The Hartree–Fock weight in HSeCl, from energy moments

HSeCl lies in the yz plane, with z pointing from Se to Cl and H on the +y side. It has Se–H = 1.48 Å, Se–Cl = 2.21 Å and ∠HSeCl = 95°. Ĥ is the Coulomb Hamiltonian of 14 electrons (38 more are frozen) in 9 orbitals: 15a′² 16a′² 17a′² 18a′² 6a″² 19a′² 7a″² of Hartree–Fock (RHF) in cc-pVDZ, and the 2 virtual combinations closest to the STO-3G space. Its rounded integrals define a finite-basis problem, not the continuum one. Energies are in mEh, with totals counted from E(RHF) = −2859.888 Eh. The Fock levels are 15a′ −1111 (81% on Cl), 16a′ −906 (67% on Se), 17a′ −571 (45% on Se), 18a′ −507 (59% on Cl), 6a″ −496 (81% on Cl), 19a′ −451 (73% on Cl), 7a″ −365 (80% on Se), 20a′ 110 (62% on Se) and 21a′ 305 (51% on H). Percentages are uncertified weights of orbitals on atoms and, below, of vectors in excitations i → a of the RHF determinant (only the largest are listed).

ψ is the lowest of 302 ¹A′ states (in Cs), with energy E₀. Bound w = |⟨Φ|ψ⟩|², for the RHF determinant Φ, from its Lanczos coefficients a_k (diagonal) and b_k, which encode its energy moments, and a sharp floor under the second level. Bounds are rounded outwards. Widths are taken from the printed bounds; other table entries, intermediate steps and diagnostics use unrounded values.

As exceptions, (V/D)², the share of the variance and the share of the slack come from the printed numbers.

The second ¹A′ level (82% 19a′ → 20a′), rounded down, is β = 198. A verified Cholesky factorization of Ĥ − β plus a rank-one term proves that only ψ lies below it (this step needs the whole matrix, and is not timed below). So w is Φ's whole weight below 198. These are the heaviest excitations in ψ, each with the norm V and mean energy D of its part of ĤΦ, and the first-order weight (V/D)² (all uncertified):
excitation | coupling V | energy D | (V/D)² | weight in ψ
18a′² → 20a′² | 76 | 709 | 0.011 | 0.0095
17a′² → 21a′² | 81 | 1255 | 0.0042 | 0.0049
17a′ 19a′ → 21a′² | 67 | 1341 | 0.0025 | 0.0044
17a′ 18a′ → 20a′² | 49 | 734 | 0.0045 | 0.0040
18a′ 19a′ → 20a′² | 32 | 680 | 0.0022 | 0.0023

Their V² make up 49% of the variance, b₁² = 203.61². With a₁ = 0, Cantelli's inequality gives w ≥ 198²/(198² + 203.61²) ≈ 0.486. Next, a₂ = 1214.64, so the Ritz values are 607.32 ∓ √(607.32² + 203.61²) = −33.22 and 1247.86. As E₀ is below the first, averaging (Ĥ − 1247.86)² in Φ gives w ≤ (203.61² + 1247.86²)/1281.08² ≈ 0.975 (Gauss). For the other side, the pivots of the Lanczos matrix minus β start from d₁ = −198, with d₂ = 1214.64 − 198 + 203.61²/198 = 1226.0. Closing the chain with a* = β + b₂²/d₂ = 198 + 482.53²/1226.0 = 387.9 makes β an eigenvalue, with the levels −55.6, 198 and 1460.2 (Gauss–Radau) and the lowest eigenvector (1, −0.2732, 0.2972). No spectrum with these moments has less weight below β (Chebyshev–Markov–Stieltjes), so w ≥ 1/(1 + 0.2732² + 0.2972²) ≈ 0.859.

Repeating this for 9 steps (0.7 ms to find a_k and b_k), the lowest levels also enclose E₀ (Lehmann, Ritz). The last column uses the uncertified w = 0.96104:
k | a_k | b_k | d_k | a* | E₀ ≥ | E₀ ≤ | w ≥ | w ≤ | width/(1 − w)
1 | 0 | 204 | −198 | −11 | −209.4 | 0 | 0.486 | 1 | 13
2 | 1215 | 483 | 1226 | 388 | −55.7 | −33.2 | 0.859 | 0.975 | 3.0
3 | 1649 | 668 | 1261 | 552 | −41.2 | −37.2 | 0.938 | 0.966 | 0.72
4 | 2080 | 1011 | 1528 | 867 | −39.0 | −37.8 | 0.9544 | 0.9628 | 0.22
5 | 2226 | 1027 | 1359 | 974 | −38.42 | −38.07 | 0.9585 | 0.9618 | 0.085
6 | 2782 | 1224 | 1808 | 1026 | −38.25 | −38.13 | 0.9602 | 0.9614 | 0.031
7 | 2599 | 1328 | 1572 | 1320 | −38.202 | −38.160 | 0.96068 | 0.96118 | 0.013
8 | 2815 | 987 | 1495 | 849 | −38.183 | −38.169 | 0.96091 | 0.96109 | 0.0046
9 | 2310 | 1008 | 1461 | 894 | −38.1763 | −38.1724 | 0.960999 | 0.961057 | 0.0015

At k = 3, 82% of the slack is in the lower bound, whose spectrum puts 0.034 at 198. The true second level has 8.5×10⁻⁹, and the heaviest excited levels have 0.0062 at 770 (23% 16a′ → 21a′), 0.0025 at 803 (25% 17a′² → 20a′²) and 0.0040 at 1115 (32% 17a′² → 21a′²), uncertified. Lowering β to 80 or 9 would leave w ≥ 0.881 or 0.626. Knowing E₀ = −38.17 would give Eckart's w ≥ 198/236.17 ≈ 0.838, and Gordon's w ≤ 1/(1 + (38.17/203.61)²) ≈ 0.967, and then [0.946, 0.963] at k = 2, [0.9584, 0.9614] at k = 3 and [0.96026, 0.96115] at k = 4.

Varying Se–H, with new orbitals each time:
Se–H | b₁ | a₂ | b₂ | β | w ≥ (Cantelli) | w at k = 2 | w later | heaviest excitation
1.30 Å | 200 | 1340 | 515 | 204 | 0.510 | [0.875, 0.980] | [0.9644, 0.9676] at k = 5 | 0.98% 18a′² → 20a′²
1.48 Å | 204 | 1215 | 483 | 198 | 0.486 | [0.859, 0.975] | [0.9585, 0.9618] at k = 5 | 0.95% 18a′² → 20a′²
1.70 Å | 208 | 1085 | 488 | 188 | 0.448 | [0.819, 0.967] | [0.9463, 0.9500] at k = 5 | 0.95% 17a′ 19a′ → 21a′²
2.00 Å | 214 | 952 | 525 | 165 | 0.372 | [0.732, 0.956] | [0.9189, 0.9217] at k = 6 | 1.6% 19a′² → 20a′²
2.40 Å | 222 | 834 | 575 | 120 | 0.225 | [0.564, 0.942] | [0.8575, 0.8603] at k = 7 | 9.1% 19a′² → 20a′²

So w falls at each step from 1.30 Å to 2.40 Å.